Ground state of 23 particles with the Yukawa repulsion exp(−r)/r on a sphere under gravity

23 identical classical particles lie on the sphere ρ² + z² = 1, each with the energy U = 5(1 + z) (ρ is the distance from the z axis). Each of the 253 pairs adds v = exp(−r)/r, with r the straight-line distance. Enclose the lowest energy E₀ over all configurations.

Bounds are rounded outwards (lower ones down, upper ones up). Gaps come from the printed bounds.

The tangent in r² at r = 1.45 gives v ≥ 0.35994 − 0.094256r² (rounded outwards). All points lie in a ball of squared radius 1, so Σ_pairs r² ≤ 529, while U ≥ 0, and E₀ ≥ 41.

The best of 600 numerical descents (point group C2v), with its particles grouped by place on the meridian, and with distances and energies from the unrounded positions:
particles | ρ | z | azimuths φ (°) | nearest r | ΣU | Σv within
8 | 0.99 to 1 | 0.03 to 0.12 | 0 44 87 132 180 224 267 312 | 0.66 to 0.68 | 42.89 | 7.22
8 | 0.85 to 0.9 | −0.52 to −0.43 | 18 66 114 156 198 246 294 336 | 0.54 to 0.58 | 20.72 | 9.37
6 | 0.53 to 0.55 | −0.85 to −0.84 | 35 96 156 215 276 336 | 0.536 | 4.69 | 10.04
1 | 0 | −1 | – | 0.553 | 0 | 0
Pairs between rows add 19.22 (1 with 2), 9.09 (1 with 3), 1.27 (1 with 4), 22.25 (2 with 3), 2.85 (2 with 4), 6.14 (3 with 4). The total, verified and rounded up, gives E₀ ≤ 155.75.

Let K(x, x′) = Σ_m K_m(s, s′) cos m(φ − φ′), s being the place on the meridian. If each K_m is a positive semidefinite form in a few functions of s, then Σ_ij K, with i = j included, is a sum of squares. Subtracting it and sharing the one-body terms among the pairs gives E₀ ≥ 253 min [v − 2K(x, x′) + W(x) + W(x′)] with W = [U − K(x, x)]/22. With functions adapted to the trial configuration above, a semidefinite program picks K at sampled positions, and the minimum is then bounded rigorously on small cells that cover all positions. Its dual, the relaxed optimum, is a pair distribution that no configuration need have. The table gives its (uncertified) particle count and mean z in zones cut midway between the rows above. Gaps are relative to 23a|v′(a)| = 38.4, with a = 0.538 the median nearest distance.
functions for m = 0, 1, … | relaxed optimum | lower bound | gap | seconds
5 2 1 1 | 4.38 at 0.22, 4.05 at −0.57, 14.53 at −0.72, 0.04 at −0.99 | 132.9 | 60% | 5.0
6 4 3 2 1 | 5.83 at 0.09, 8.95 at −0.45, 6.45 at −0.8, 1.77 at −0.98 | 148.92 | 18% | 5.2
9 6 5 4 3 2 1 1 | 7.04 at 0.07, 9.48 at −0.49, 5.3 at −0.83, 1.18 at −0.99 | 153.96 | 4.7% | 7.7
12 9 8 7 6 5 4 3 2 2 1 | 7.57 at 0.09, 8.46 at −0.48, 5.97 at −0.84, 1 at −1 | 155.45 | 0.78% | 18
13 12 11 10 9 8 7 6 5 3 3 2 1 | 7.55 at 0.09, 8.8 at −0.48, 5.65 at −0.85, 1 at −1 | 155.53 | 0.57% | 34

A harmonic costs nothing on a thin ring where its own sum vanishes. On the trial's first row of 8, the unrounded angles give Σ_ij cos m(φ − φ′) = 0, 0.07, 0, 0.03, 0, 0.58, 0, 61.67, 0, 1.91, 0, 0.29 for m = 1 to 12. Of the best kernel's gap of 0.22 (with shares from unrounded values), 21% is the trial's Σ_ij K, led by m = 0 (10%), m = 8 (6%) and m = 2 (4%). Passing from sampled positions to whole cells loses 43%, and the rest is pairs above the minimum.

The number n of particles with z > cos(9π/16) ≈ −0.195 is 8 in the trial and 7.55 in the best kernel's relaxed optimum. Once n is fixed, pairs with two, one or no particles there can have separate minima. For n = 8 a new kernel gives 28 × 0.61563 + 120 × 0.61512 + 105 × 0.61435 ≥ 155.55. One more kernel is made for n = 0 to 7 together and one for n = 9 to 23 together (71 s in all), and each n takes the best bound from any kernel, the earlier ones included:
n | E, at least
0 to 1 | 155.61
2 | 155.60
3 | 155.59
4 | 155.58
5 | 155.57
6 to 7 | 155.56
8 | 155.55
9 | 155.58
10 | 155.62
11 | 155.65
12 | 155.69
13 | 155.73
14 to 23 | 155.77
Bounds above 155.75 rule out all but n = 0 to 13 for a ground state. In all, 155.55 ≤ E₀ ≤ 155.75, a gap of 0.52% against the tangent's 299%.